Free energy of the Ising antiferromagnet on the CdSO₄ net with two types of bond

The infinite CdSO₄ net has sites A and B in each cell (x,y,z). With a bare letter meaning cell 0, the bonds of type 1 are the translates of A–A(0,1,0), A–B and A–B(0,0,−1); those of type 2 are the translates of B–B(1,0,0). Each site has a spin + or −, and δᵢⱼ is 1 for equal spins and 0 otherwise. The Boltzmann weight has a factor (3/5)^δᵢⱼ for each bond of type 1 and (1/2)^δᵢⱼ for each bond of type 2. Up to a shift of the energy's zero, that is H = −ΣJσᵢσⱼ with βJ₁ = −0.255 and βJ₂ = −0.347. Z sums these weights on a box of N sites with free boundaries. Bound p = lim (ln Z)/N, which is −βf per site.

Bounds are rounded outwards (lower ones down, upper ones up). Gaps and percentages come from the printed numbers.

Label sublattices by x + y mod 2, and give the states +, − independent probabilities (1/4, 3/4) on A₀; (3/4, 1/4) on A₁; (4/5, 1/5) on B₀; (1/5, 4/5) on B₁. By Gibbs–Bogoliubov, p is at least any state's entropy plus its mean log weight, here 0.53137 + (43/80) ln(3/5) + (4/25) ln(1/2), so p ≥ 0.1458.

Order the sites by z, then y, then x, then letter, and write the weight as a product of one factor W per site, which depends on that site and on a few earlier ones, its shield. Summing over the last site turns its W into a number R(shield), and so on backwards, so each site multiplies Z by between min R and max R. Moving a positive factor from some sites in one W to their translates in another leaves p unchanged, and can make R more even. Each site is numbered 0, and its shield 1, 2, … is the first k of its list.
A: A(0,−1,0), B(0,0,−1), B(−1,0,0), B(0,1,−1), B(0,2,−1), A(1,−1,0), B(1,0,−1), B(0,−1,0), B(0,3,−1), B(1,1,−1), A(2,−1,0), B(2,0,−1), B(1,−1,0), A(−1,0,0)
B: A, B(−1,0,0), A(1,−1,0), B(1,0,−1), B(0,−1,0), A(2,−1,0), B(2,0,−1), B(1,−1,0), B(1,1,−1), B(0,−2,0), A(3,−1,0), B(3,0,−1), B(2,−1,0), B(2,1,−1)
Shield states are listed up to reversing all spins.

With nothing moved, only the sites that interact with site 0 matter.
A: W = (3/5)^(δ₀₁ + δ₀₂), so R(++) = 9/25 + 1 = 34/25, R(+−) = 2×3/5 = 6/5.
B: W = (3/5)^δ₀₁ · (1/2)^δ₀₂, so R(++) = 3/10 + 1 = 13/10, R(+−) = 3/5 + 1/2 = 11/10.
Hence 6/5 × 11/10 ≤ e^(2p) ≤ 34/25 × 13/10, and 0.138 ≤ p ≤ 0.285.

At k = 3, move factors from 1,2 of B to 0,3 of A.
A: W = (3/5)^(δ₀₁ + δ₀₂) · (13/11)^δ₀₃, so R(+++) = 117/275 + 1 = 392/275, R(++−) = 9/25 + 13/11 = 424/275, R(+−+) = R(+−−) = 39/55 + 3/5 = 72/55.
B: W = (3/5)^δ₀₁ · (1/2)^δ₀₂ · (11/13)^δ₁₂, and R = 33/130 + 11/13 = 11/10 always.
Hence 72/55 × 11/10 ≤ e^(2p) ≤ 424/275 × 11/10, and 0.182 ≤ p ≤ 0.265.

At k = 4, move factors from 1,2 of A to 0,4 of A; 1,3 of A to 3,0 of B; 2,3 of A to 4,0 of B and 1,2 of B to 0,3 of A.
A: W = (3/5)^(δ₀₁ + δ₀₂) · (10/9)^(δ₀₄ − δ₁₂) · (27/26)^(δ₁₃ + δ₂₃) · (7/6)^δ₀₃, so R(++++) = 0.45293 + 0.97056 ≈ 1.423, R(+++−) = 0.408 + 1.078 = 1.486, R(++−+) = 0.360 + 1.050 = 1.410, R(++−−) = 0.324 + 1.167 = 1.491, R(+−++) = R(+−−−) = 0.808 + 0.623 = 1.431, R(+−+−) = R(+−−+) = 0.727 + 0.692 = 1.419.
B: W = (3/5)^δ₀₁ · (1/2)^δ₀₂ · (26/27)^(δ₀₃ + δ₀₄) · (6/7)^δ₁₂, so R(++++) = 0.2384 + 0.8571 ≈ 1.096, R(+++−) = R(++−+) = 0.248 + 0.825 = 1.073, R(++−−) = 0.257 + 0.795 = 1.052, R(+−++) = 0.556 + 0.500 = 1.056, R(+−+−) = R(+−−+) = 0.578 + 0.481 = 1.059, R(+−−−) = 0.600 + 0.464 = 1.064.
Hence, rounding outwards, 1.410 × 1.051 ≤ e^(2p) ≤ 1.491 × 1.096, and 0.196 ≤ p ≤ 0.246.

At k = 5, move factors from 1,2 of A to 0,4 of A; 1,4 of A to 0,5 of A; 1,3 of A to 3,0 of B; 2,3 of A to 4,0 of B; 2,4 of A to 5,0 of B and 1,2 of B to 0,3 of A.
A: W = (3/5)^(δ₀₁ + δ₀₂) · (9/8)^(δ₀₄ − δ₁₂) · (30/31)^(δ₀₅ − δ₁₄) · (26/25)^δ₁₃ · (32/31)^δ₂₃ · (39/38)^δ₂₄ · (22/19)^δ₀₃, so R(+++++) = 0.459 + 1.012 = 1.471, R(++++−) = 1.454, R(+++−+) = 1.458, R(+++−−) = 0.398 + 1.039 = 1.437, R(++−++) = 1.461, R(++−+−) = 1.438, R(++−−+) = 1.468, R(++−−−) = 1.441, R(+−+++) = 1.458, R(+−++−) = 1.464, R(+−+−+) = 1.438, R(+−+−−) = 1.439, R(+−−++) = 1.438, R(+−−+−) = 1.437, R(+−−−+) = 1.443, R(+−−−−) = 1.437.
B: W = (3/5)^δ₀₁ · (1/2)^δ₀₂ · (25/26)^δ₀₃ · (31/32)^δ₀₄ · (38/39)^δ₀₅ · (19/22)^δ₁₂, so R(+++++) = 0.235 + 0.864 = 1.099, R(++++−) = 1.083, R(+++−+) = 1.079, R(+++−−) = 1.064, R(++−++) = 1.075, R(++−+−) = 1.060, R(++−−+) = 1.057, R(++−−−) = 0.259 + 0.784 = 1.043, R(+−+++) = 1.045, R(+−++−) = 1.046, R(+−+−+) = 1.047, R(+−+−−) = 1.049, R(+−−++) = 1.047, R(+−−+−) = 1.050, R(+−−−+) = 1.050, R(+−−−−) = 1.054.
Hence, rounding outwards, 1.436 × 1.042 ≤ e^(2p) ≤ 1.472 × 1.099, and 0.201 ≤ p ≤ 0.241.

Next, arbitrary moved factors are optimized for each side separately, the lower one by a local search. The upper bound is then the Markov entropy decomposition, which replaces the entropy per site by that of a site given its shield. Gaps are relative to Δ = p − 0.1367, the gain over uniformly random states, which is 0.0789 at the midpoint of the best bounds.
k | shield states | p ≥ | p ≤ | gap/Δ | time
2 | 4 | 0.138 | 0.285 | 186% | 0.07 s
3 | 8 | 0.182 | 0.253 | 90% | 0.07 s
4 | 16 | 0.203 | 0.234 | 39% | 0.08 s
5 | 32 | 0.207 | 0.230 | 29% | 0.09 s
6 | 64 | 0.207 | 0.228 | 27% | 0.1 s
8 | 256 | 0.209 | 0.224 | 19% | 0.2 s
10 | 1,024 | 0.2115 | 0.2203 | 11% | 0.7 s
12 | 4,096 | 0.2121 | 0.2199 | 9.9% | 3 s
14 | 16,384 | 0.2125 | 0.2186 | 7.7% | 46 s

Adding B(0,1,−1) for A and B(1,0,−1) for B at k = 4 divides the gap by 2.3, while adding A(1,−1,0) for A and A(2,−1,0) for B at k = 6 removes 8.7% of it. The table's lower bounds first beat the product state's at k = 3. The Bethe approximation, 0.2146, is not excluded by the bounds. At k = 8, the upper bound is 0.285 with nothing moved, no better with one-site factors and 0.224 with pairs, as with all factors.

The local distribution that attains the k = 14 upper bound has, uncertified, ⟨δᵢⱼ⟩ = 0.353 on type 1 and ⟨δᵢⱼ⟩ = 0.319 on type 2, against 0.358 and 0.320 in the product state. With the weight (1/2)^(δᵢⱼ) changed to w^(δᵢⱼ), the bounds on p are these.
w | product state ≥ | k = 8 ≥ | k = 8 ≤
1/5 | 0.079 | 0.089 | 0.131
1/3 | 0.100 | 0.147 | 0.172
2/5 | 0.116 | 0.173 | 0.193
1/2 | 0.145 | 0.209 | 0.224
3/5 | 0.182 | 0.2430 | 0.2530
2/3 | 0.208 | 0.2638 | 0.2724
4/5 | 0.254 | 0.3030 | 0.3094